Is Seidl's plan optimal for four electrons with a softened Coulomb repulsion?

On a continuous line, the unit cells from x = 0 to 11 have constant densities ρ = A 0.1, B 0.2, C 0.3, D 0.7, E 0.4, F 0.4, G 0.4, H 0.6, J 0.4, K 0.3, L 0.2. Pairs at distance d repel with w = 1/√(d² + 2.25). V is the least mean repulsion of any plan, a joint distribution of the 4 positions with density ρ.

Bounds on V are rounded outwards (lower ones down, upper ones up), and percentages come from the printed numbers. Numbers after “at least” are rounded down, and those after “within” up, as is the constant κ.

With ∫xρ = 23 and ∫x²ρ ≈ 160.13, the mean d² of a pair is at most (2/3)(160.13 − 529/4) ≈ 18.6, which would need a fixed centre of mass. As w is falling and convex in d², V ≥ 1.314.

The running totals of ρ are 0.1, 0.3, 0.6, 1.3, 1.7, 2.1, 2.5, 3.1, 3.5, 3.8, 4. Seidl's plan puts particles where they reach t, t + 1, t + 2 and t + 3, for t uniform in (0, 1), moving linearly through
t | positions | repulsion, at the unrounded positions
0 | 0, 3.57, 5.75, 7.83 | 1.541
0.1 | 1, 3.71, 6, 8 | 1.640
0.3 | 2, 4, 6.5, 8.5 | 1.715
0.5 | 2.67, 4.5, 7, 9 | 1.748
0.6 | 3, 4.75, 7.17, 9.33 | 1.752
0.7 | 3.14, 5, 7.33, 9.67 | 1.718
0.8 | 3.29, 5.25, 7.5, 10 | 1.687
1 | 3.57, 5.75, 7.83, 11 | 1.589
Integrating over t gives V ≤ 1.68559. The plan would be optimal if w were convex in d, but w is concave below d ≈ 1.06. The tangent at d = 1.91 stays under w down to 0, and using it on that stretch makes w convex and gives V ≥ 1.68549. The two differ because neighbours come within 1.75.

A plan on cell centres becomes a continuous one, with the same distances, when all particles slide together across their cells. This one gives V ≤ 1.719:
probability | cells | d | repulsion, rounded
0.1 | ADFH | 3, 5, 7, 2, 4, 2 | 0.298 + 0.192 + 0.140 + 0.400 + 0.234 + 0.400 = 1.664
0.2 | BDGJ | 2, 5, 7, 3, 5, 2 | 0.400 + 0.192 + 0.140 + 0.298 + 0.192 + 0.400 = 1.622
0.2 | CEGJ | 2, 4, 6, 2, 4, 2 | 0.400 + 0.234 + 0.162 + 0.400 + 0.234 + 0.400 = 1.830
0.1 | CEHK | 2, 5, 7, 3, 5, 2 | 0.400 + 0.192 + 0.140 + 0.298 + 0.192 + 0.400 = 1.622
0.1 | DEHK | 1, 4, 6, 3, 5, 2 | 0.555 + 0.234 + 0.162 + 0.298 + 0.192 + 0.400 = 1.841
0.1 | DFHK | 2, 4, 6, 2, 4, 2 | 0.400 + 0.234 + 0.162 + 0.400 + 0.234 + 0.400 = 1.830
0.2 | DFHL | 2, 4, 7, 2, 5, 3 | 0.400 + 0.234 + 0.140 + 0.400 + 0.192 + 0.298 = 1.664

For a lower bound, take any plan and round each coordinate up or down at random, independently and without bias, to a mesh of spacing h. That adds a variance of h²/6 on average, so if w″ ≤ κ the repulsion rises by at most κh²/6 for each pair, or κh² in all. Here w″ peaks at d² = 3.375, and κ = 0.06 suffices. Whatever the plan, each cell's weight goes equally to its ends, giving node occupations m. So for any potential u on the nodes, the rounded plan costs at least the mesh bound, Σmu + min(repulsion − Σu), minimized over all their configurations. For h = 1, with an optimal u rounded:
x = 0, 1, 2, 3, 4, 5, 6, 7, 8, 9, 10, 11: m = 0.05, 0.15, 0.25, 0.5, 0.55, 0.4, 0.4, 0.5, 0.5, 0.35, 0.25, 0.1; u = 0, 0.111, 0.277, 0.496, 0.658, 0.647, 0.677, 0.687, 0.645, 0.426, 0.259, 0.111
Rounded down, Σmu is 2.1163 and the minimum is −0.4276, with particles at 1, 4, 6 and 8.

Finer meshes, with upper bounds from sliding plans across cells of side h (the best of which stands for V in gap/V), give
h | nodes | mesh bound | κh², rounded up | V ≥ | V ≤ | gap/V | time
1 | 12 | 1.688 | 0.060 | 1.628 | 1.719 | 5.4% | 0.01 s
1/2 | 23 | 1.6865 | 0.0150 | 1.6715 | 1.6935 | 1.3% | 0.03 s
1/4 | 45 | 1.6858 | 0.0038 | 1.6820 | 1.6875 | 0.33% | 0.2 s
1/8 | 89 | 1.68562 | 0.00094 | 1.68468 | 1.68608 | 0.083% | 2 s

The best of these bounds are 1.68549 ≤ V ≤ 1.68559, so Seidl's plan is within 0.0060%, but not proved optimal. Changing the range in w = 1/√(d² + s), and taking the better of the mesh h = 1/8 and the bounds from Seidl's plan:
s | V ≥ | V ≤ | Seidl's plan | which is
0.25 | 1.9165 | 1.9166 | 1.9166 | optimal, as the tangent at d = 0.64 leaves w unchanged at all its distances
1 | 1.8162 | 1.8163 | 1.8163 | optimal, as the tangent at d = 1.28 leaves w unchanged at all its distances
6.25 | 1.420286 | 1.420720 | 1.421407 | too high by at least 0.048%
20.25 | 1.02595 | 1.02608 | 1.03312 | too high by at least 0.68%